BeB⁸⁺ at a bond length of 0.6, lowest π state: finding a lower bound with a short, complete proof

An electron moves around two fixed nuclei on the z axis: A, of charge 5, at z = −0.3, and B, of charge 4, at z = 0.3. The boron nucleus is A, not B. The electron's distances are a from A and b from B. E is the lowest level with angular momentum 1 about the z axis. In atomic units, without the constant Coulomb energy between A and B,
  H = −∇²/2 + V, with V = −5/a − 4/b.
A large variational calculation gives a computed E, which guides the searches but is not used in the proofs. The task is to prove a lower bound without a basis set, and to find an upper bound.

Use the prolate spheroidal coordinates λ = 5(a + b)/3 and μ = 5(a − b)/3, and let p = λ² − μ², so that λ ≥ 1, −1 ≤ μ ≤ 1 and V = 10μ/(3p) − 30λ/p. The lowest state is unique and has no nodes beyond those that its symmetry forces, so it is χ times a function of λ and μ, where χ = x + iy. As ∇²χ = 0, ∇²(χf) = χΔf, where Δf = ∇²f + 2∇χ·∇f/χ. Then
  |∇λ|² = 100(λ² − 1)/(9p), |∇μ|² = 100(1 − μ²)/(9p), ∇λ·∇μ = 0, Δλ = 400λ/(9p), Δμ = −400μ/(9p).

The local energy of φ = χ exp(−S) is
  W = Hφ/φ = V + ΔS/2 − |∇S|²/2.
For any state ψ of this form, integration by parts gives ⟨ψ|H − W|ψ⟩ = ∫|∇ψ − ψ∇φ/φ|²/2 ≥ 0, so E ≥ inf W (Barta's inequality). Here S must be finite inside the region. It may have cusps, but no kink across a surface, which would add a delta function to W. To be checked by hand, the proof must be short, so allow at most 15 terms in the numerator of W minus a constant, as one fraction in λ and μ. Limits are for ε → 0⁺. Proved bounds are rounded outwards, the window comes from the printed bounds, and its percentage is rounded up.

A beam search adds simple terms to S one at a time, within that limit, with constants sized from the variational calculation. At each step it keeps up to three forms of S, judged by their gap to the computed E and the length of the numerator, and in all it tries about 80. The steps below retrace the winning form, and show in hindsight that all but the last fall short of the final bound. Each new term is compared with others that are picked afterwards, from those that do clearly worse, or from the best few of those that are too long for the search.

Start with S = αλ + βμ, for which
  W = −50α²(λ² − 1)/(9p) − 50β²(1 − μ²)/(9p) + 10(20α − 27)λ/(9p) + 10(3 − 20β)μ/(9p).
A search over simple configurations finds a few that bound inf W from above.
  At λ = 1, μ = ε − 1 (at A), εW tends to C₁ = 100α/9 + 100β/9 − 50/3, which must not be negative.
  At λ = 1, μ = 0.5 (between A and B, 0.15 from B), W is W₁ = −50β²/9 + 800α/27 − 400β/27 − 340/9.
  At λ = 3, μ = 1 (on the axis, 0.60 from B), W is W₂ = −50α²/9 + 25α/3 − 25β/9 − 65/6.
So inf W ≤ W₁/30 + 29W₂/30 + 3C₁/10 = −145α²/27 − 5β²/27 + 2005α/162 + 25β/162 − 1807/108, which is concave. Whatever the coefficients, that is at most −9.5.

Some candidates for a term γf, with all the coefficients optimized (computed):
  f | terms in the numerator | best γ | inf W
  μ⁴/λ² | 15 | −0.43 | −8.88
  μ²/(5 + λ) | 24 | −1.1 | −8.27
  1/(3 + μ) | 17 | −4.7 | −8.45
  μ² | 7 | −0.15 | −8.24
  ln(3 + μ) | 11 | 3.2 | −8.37
The winning form has f = μ², for which Δf = 200(1 − 5μ²)/(9p), so that S = αλ + βμ + γμ² and
  W = 100γ(1 − μ²)/(9p) − 50α²(λ² − 1)/(9p) + 10(20α − 27)λ/(9p) + 10(3 − 20β)μ/(9p) − 400γμ²/(9p) − 50(1 − μ²)(β + 2γμ)²/(9p).
A search over simple configurations finds a few that bound inf W from above.
  At λ = 2, μ = −0.5 (0.45 from A), W is W₁ = −40α²/9 − 10β²/9 + 20βγ/9 − 10γ²/9 + 320α/27 + 80β/27 − 20γ/27 − 148/9.
  At λ = 3, μ = 0 (in the midplane), W is W₂ = −400α²/81 − 50β²/81 + 200α/27 + 100γ/81 − 10.
  At λ = 2, μ = 0 (in the midplane), W is W₃ = −25α²/6 − 25β²/18 + 100α/9 + 25γ/9 − 15.
  At λ = 2, μ = 1 (on the axis, 0.30 from B), W is W₄ = −50α²/9 + 400α/27 − 200β/27 − 400γ/27 − 170/9.
So inf W ≤ 17W₁/50 + 3W₂/10 + 7W₃/25 + 2W₄/25 = −1243α²/270 − 257β²/270 + 34βγ/45 − 17γ²/45 + 1424α/135 + 56β/135 − 13γ/45 − 3218/225, which is concave. Whatever the coefficients, that is at most −8.19.

Some candidates for a term δf, with all the coefficients optimized (computed):
  f | terms in the numerator | best δ | inf W
  ln(λ² + μ²) | 25 | −0.043 | −8.172
  ln(2 − μ) | 13 | 0.11 | −8.235
  ln(λ) | 9 | −0.11 | −8.138
  μ⁶ | 13 | no gain (meaning under about 1% of what is left to gain)
  λ² | 9 | no gain
  μ³ | 9 | −0.0068 | −8.231
Another candidate within the limit, ln(1 + λ), does better at this step. But the winning form has f = ln(λ), for which Δf = 100(1/λ² + 3)/(9p), so that S = αλ + βμ + γμ² + δ ln(λ) and
  W = −50δ(λ² − 1)/(9λ²p) + 100γ(1 − μ²)/(9p) + 200δ/(9p) + 10(20α − 27)λ/(9p) + 10(3 − 20β)μ/(9p) − 400γμ²/(9p) − 50(δ/λ + α)²(λ² − 1)/(9p) − 50(1 − μ²)(β + 2γμ)²/(9p).
A search over simple configurations finds a few that bound inf W from above.
  At λ = 2, μ = −1/3 (0.50 from A), W is W₁ = −30α²/7 − 30αδ/7 − 80β²/63 + 320βγ/189 − 320γ²/567 − 15δ²/14 + 80α/7 + 40β/21 + 80γ/63 + 65δ/14 − 110/7.
  At λ = 1, μ = −1/3 (between A and B, 0.20 from A), W is W₂ = −50β²/9 + 200βγ/27 − 200γ²/81 + 25α + 25β/3 + 50γ/9 + 25δ − 35.
  At λ = 3, μ = 0.75 (0.68 from B), W is W₃ = −1280α²/243 − 2560αδ/729 − 70β²/243 − 70βγ/81 − 35γ²/54 − 1280δ²/2187 + 640α/81 − 160β/81 − 580γ/243 + 4480δ/2187 − 280/27.
  At λ = 3, μ = 1 (on the axis, 0.60 from B), W is W₄ = −50α²/9 − 100αδ/27 − 50δ²/81 + 25α/3 − 25β/9 − 50γ/9 + 175δ/81 − 65/6.
So inf W ≤ 13W₁/25 + W₂/25 + 2W₃/5 + W₄/25 = −38764α²/8505 − 96482αδ/25515 − 8486β²/8505 + 2356βγ/2835 − 1847γ²/2835 − 124913δ²/153090 + 29588α/2835 + 1198β/2835 − 2504γ/8505 + 661363δ/153090 − 26749/1890, which is concave. Whatever the coefficients, that is at most −8.125.

Some candidates for a term ηf, with all the coefficients optimized (computed):
  f | terms in the numerator | best η | inf W
  1/(3 + μ) | 29 | 0.43 | −8.125
  μ⁵ | 14 | −0.0051 | −8.134
  μ³ | 11 | −0.0065 | −8.128
  1/λ | 11 | −0.069 | −8.113
The winning form has f = 1/λ, for which Δf = −200(1/λ³ + 1/λ)/(9p), so that S = αλ + βμ + γμ² + δ ln(λ) + η/λ.
The optimum has α ≈ 1.20, β ≈ 0.168, γ ≈ −0.150, δ ≈ −0.199 and η ≈ −0.0694. To leave room to round the coefficients, aim for E ≥ −8.115. No short proof of that is found, so settle for E ≥ −8.12. The best bound proved along the way is E ≥ −8.115, with S = 481λ/400 + 67μ/400 − 3μ²/20 − 79 ln(λ)/400 − 27/(400λ), but its proof is not short enough to check by hand.

Round the coefficients to fractions one at a time, optimizing the rest again. Repeat with larger denominators, and keep the shortest proof found. With S = 1.204λ + 0.168μ − 0.15μ² − 0.2 ln(λ) − 0.07/λ,
  p(V + 8.12) = 203λ²/25 − 30λ + 10μ/3 − 203μ²/25
  pΔS/2 = 7/(9λ³) − 10/(9λ²) + 7/(9λ) − 10/3 + 1204λ/45 − 5/3 − 56μ/15 + 25μ²/3
  p|∇S|²/2 = 50(7/(100λ²) − 1/(5λ) + 301/250)²(λ² − 1)/9 + 50(1 − μ²)(21/125 − 3μ/10)²/9
The variables separate, as p(W + 8.12) = F + G with
  F = 49/(1800λ⁴) + 28/(45λ³) + 61/(3000λ²) − 392/(225λ) + 20033/5625 − 128λ/225 + 749λ²/11250
  G = −3419/1875 + 4μ/25 − 487μ²/3750 − 14μ³/25 + μ⁴/2
Numerically, F is lowest near λ = 1.45, at 1.895, and G near μ = 0.88, at −1.865. As p > 0, it is enough to prove F ≥ 1.88 and G ≥ −1.88.
Clearing the denominators of F,
  N = 45000λ⁴(F − 1.88) = 1225 + 28000λ + 915λ² − 78400λ³ + 75664λ⁴ − 25600λ⁵ + 2996λ⁶
Put λ = 1 + w, with w ≥ 0. Then
  N = 4800 − 12738w + 8639w² + 28176w³ − 7396w⁴ − 7624w⁵ + 2996w⁶
Rounding each coefficient down gives N ≥ 100Q, where
  Q = 48 − 130w + 86w² + 280w³ − 74w⁴ − 77w⁵ + 29w⁶
    Its terms come closest to cancelling near w = 2.4, so try simple squares, including some that are small there, and choose among them by linear programming:
    = 5w³(5 − 2w)² + 29w⁴(2 − w)² + 37(1 − 2w)² + 9w(2 − 5w + 2w²)²/2 + 11 + 28w² + 13w³/2 + w⁵
Clearing the denominators of G,
  M = 3750(1.88 + G) = 212 + 600μ − 487μ² − 2100μ³ + 1875μ⁴
Put μ = 2v − 1, with 0 ≤ v ≤ 1. Then
  M = 3100 − 24452v + 68252v² − 76800v³ + 30000v⁴
    Its terms come closest to cancelling near v = 0.95, so try simple squares, including some that are small there, and choose among them by linear programming:
    = 16(10 − 41v + 33v²)² + 1392(1 − 4v + 3v²)² + 2(1 − v)²(49 + 24v²) + 10 + 26v²
In the final forms, every term is a product of squares and of factors that are nonnegative in the allowed ranges, so W ≥ −8.12 everywhere, and E ≥ −8.12.

For an upper bound, try ψ = χP exp(−S), with S = αλ and P a polynomial. With the parameters optimized (computed), a constant polynomial gives −8.0545.
For one more term in it, 10 candidates are tried. The best, and a few of those that do clearly worse, would give:
  μ⁴: −8.0639
  λμ: −8.0726
  μ: −8.0792
Keep μ.
The other nine are tried for the next term, and are listed in the same way:
  λ: −8.0802
  μ⁴: −8.0900
  μ²: −8.0937
Keep μ².

Take S = 9λ/8 and P = 6 − μ + μ². By the variational principle E ≤ ⟨WP² + |∇P|²/2⟩/⟨P²⟩, where ⟨X⟩ is the mean of X with weight |χ|² exp(−2S). Here
  W = V + ΔS/2 − |∇S|²/2 = 5(135 − 96λ + 64μ − 135λ²)/(96p)
  P² = 36 − 12μ + 13μ² − 2μ³ + μ⁴
  |∇P|²/2 = 50(1 − 4μ + 3μ² + 4μ³ − 4μ⁴)/(9p)
The volume element times |χ|² is proportional to (1 − μ²)(λ² − 1)(λ² − μ²), with μ from −1 to 1 and λ from 1 to ∞. Every integrand is then a polynomial times exp(−kλ), and the integrals Aₙ of λⁿ exp(−kλ) obey Aₙ = A₀ + nAₙ₋₁/k.
With the exact means, ⟨P²⟩ ≈ 38.5438 and ⟨WP² + |∇P|²/2⟩ ≈ −311.952, which proves E ≤ −8.0934.

Together, −8.12 ≤ E ≤ −8.0934, a window of 0.0266. The continuum for this symmetry starts at 0, so the state is bound, and the window is at most 0.33% of its binding energy.